Temple's inequality by Wick ordering in two dimensions

(a) A particle in two dimensions has H = −∇² + V with V = x⁴ + x²y² + y⁴/10 + y² (ħ²/2m = 1). E₀ is its lowest energy. Enclose E₀ from the mean and variance of H in a Gaussian.
(b) As in (a), with V = x⁴ + x²y² + y⁴/10 + x² + y².
(c) As in (a), with V = x⁴ + x²y² + y⁴/10 + 4x² + y².

Bounds are rounded outwards (lower ones down, upper ones up), and energy variances are rounded up. Gaps and percentages come from the rounded numbers as printed.

(a) The ground state is unchanged by every reversal of coordinates that keeps V; let E₁ be the next such level. With V₀ = 16x²/9 + 16y²/9,
  V − V₀ = (x² + y²/4 − 8/9)² + (3/80)(y² − 40/9)² + x²y²/2 − 124/81
V₀'s first such excited state is the one that grows as x² times its Gaussian, at 4/3 + 4/3 + 8/3 + 8/3 = 8, so E₁ ≥ 8 − 124/81 > 32/5 = ρ. If E₁ ≥ ρ, then (H − E₀)(H − ρ) ≥ 0, so a state of mean energy η < ρ and variance σ² gives Temple's bounds η − σ²/(ρ − η) ≤ E₀ ≤ η.

If a Gaussian φ² gives x the variance α, the Wick powers :x²: = x² − α, :x³: = x³ − 3αx and :x⁴: = x⁴ − 6αx² + 3α² are orthogonal, with ⟨(:xⁿ:)²⟩ = n!αⁿ. Mixed powers are their products. In them, the constant term of Hφ/φ is η and the rest gives σ².

Take φ = e^(−x² − y²/2), with variances (1/4, 1/2). Then
  Hφ/φ = x⁴ + x²y² + y⁴/10 − 4x² + 3
    = :x⁴: + :x²y²: + (1/10):y⁴: − 2:x²: + (11/20):y²: + 191/80
  σ² = (3/32) + (1/16) + (1/10)²(3/2) + 2²(1/8) + (11/20)²(1/2) ≤ 0.823
with 61% of that from :x²:. So η = 191/80 and E₀ ≥ 191/80 − 0.823/(32/5 − 191/80) > 2.182.

Take φ = e^(−5x²/6 − 2y²/3), with variances (3/10, 3/8). Then
  Hφ/φ = x⁴ + x²y² + y⁴/10 − 25x²/9 − 7y²/9 + 3
    = :x⁴: + :x²y²: + (1/10):y⁴: − (217/360):x²: − (91/360):y²: + 7359/3200
  σ² = (243/1250) + (81/1600) + (1/10)²(243/512) + (217/360)²(9/50) + (91/360)²(9/32) ≤ 0.334
with 58% of that from :x⁴:. So η = 7359/3200 and E₀ ≥ 7359/3200 − 0.334/(32/5 − 7359/3200) > 2.218.

So 2.218 ≤ E₀ ≤ 2.300, a gap of 3.6% of the zero-point energy. Numerically (uncertified) E₀ ≈ 2.2678. On the same scale the lower bounds 2.182 and 2.218 miss it by 3.8% and 2.2%, and the upper bounds 2.388 and 2.300 by 5.3% and 1.4%.

(b) With V₀ = 25x²/9 + 16y²/9,
  V − V₀ = (x² + y²/4 − 8/9)² + (3/80)(y² − 40/9)² + x²y²/2 − 124/81
V₀'s first such excited state is the one that grows as y² times its Gaussian, at 5/3 + 4/3 + 8/3 + 8/3 = 25/3, so E₁ ≥ 25/3 − 124/81 > 34/5 = ρ.

Take φ = e^(−x² − y²/2), with variances (1/4, 1/2). Then
  Hφ/φ = x⁴ + x²y² + y⁴/10 − 3x² + 3
    = :x⁴: + :x²y²: + (1/10):y⁴: − :x²: + (11/20):y²: + 211/80
  σ² = (3/32) + (1/16) + (1/10)²(3/2) + (1/8) + (11/20)²(1/2) ≤ 0.448
with 34% of that from :y²:. So η = 211/80 and E₀ ≥ 211/80 − 0.448/(34/5 − 211/80) > 2.529.

Take φ = e^(−9x²/10 − 3y²/5), with variances (5/18, 5/12). Then
  Hφ/φ = x⁴ + x²y² + y⁴/10 − 56x²/25 − 11y²/25 + 3
    = :x⁴: + :x²y²: + (1/10):y⁴: − (47/300):x²: + (79/900):y²: + 83/32
  σ² = (625/4374) + (625/11664) + (1/10)²(625/864) + (47/300)²(25/162) + (79/900)²(25/72) ≤ 0.211
with 68% of that from :x⁴:. So η = 83/32 and E₀ ≥ 83/32 − 0.211/(34/5 − 83/32) > 2.543.

So 2.543 ≤ E₀ ≤ 2.594, a gap of 2.0% of the zero-point energy. Numerically (uncertified) E₀ ≈ 2.5801. On the same scale the lower bounds 2.529 and 2.543 miss it by 2.0% and 1.4%, and the upper bounds 2.638 and 2.594 by 2.2% and 0.54%.

(c) With V₀ = 49x²/9 + 16y²/9,
  V − V₀ = (x² + y²/4 − 35/36)² + (3/80)(y² − 35/9)² + x²y²/2 + x²/2 − 245/162
V₀'s first such excited state is the one that grows as y² times its Gaussian, at 7/3 + 4/3 + 8/3 + 8/3 = 9, so E₁ ≥ 9 − 245/162 > 37/5 = ρ.

Take φ = e^(−5x²/4 − y²/2), with variances (1/5, 1/2). Then
  Hφ/φ = x⁴ + x²y² + y⁴/10 − 9x²/4 + 7/2
    = :x⁴: + :x²y²: + (1/10):y⁴: − (11/20):x²: + (1/2):y²: + 669/200
  σ² = (24/625) + (1/25) + (1/10)²(3/2) + (11/20)²(2/25) + (1/2)²(1/2) ≤ 0.243
with 51% of that from :y²:. So η = 669/200 and E₀ ≥ 669/200 − 0.243/(37/5 − 669/200) > 3.2850.

Take φ = e^(−6x²/5 − 3y²/5), with variances (5/24, 5/12). Then
  Hφ/φ = x⁴ + x²y² + y⁴/10 − 44x²/25 − 11y²/25 + 18/5
    = :x⁴: + :x²y²: + (1/10):y⁴: − (7/75):x²: + (11/600):y²: + 9559/2880
  σ² = (625/13824) + (625/20736) + (1/10)²(625/864) + (7/75)²(25/288) + (11/600)²(25/72) ≤ 0.0835
with 54% of that from :x⁴:. So η = 9559/2880 and E₀ ≥ 9559/2880 − 0.0835/(37/5 − 9559/2880) > 3.2986.

So 3.2986 ≤ E₀ ≤ 3.3191, a gap of 0.62% of the zero-point energy. Numerically (uncertified) E₀ ≈ 3.31443. On the same scale the lower bounds 3.2850 and 3.2986 miss it by 0.89% and 0.48%, and the upper bounds 3.3450 and 3.3191 by 0.92% and 0.14%.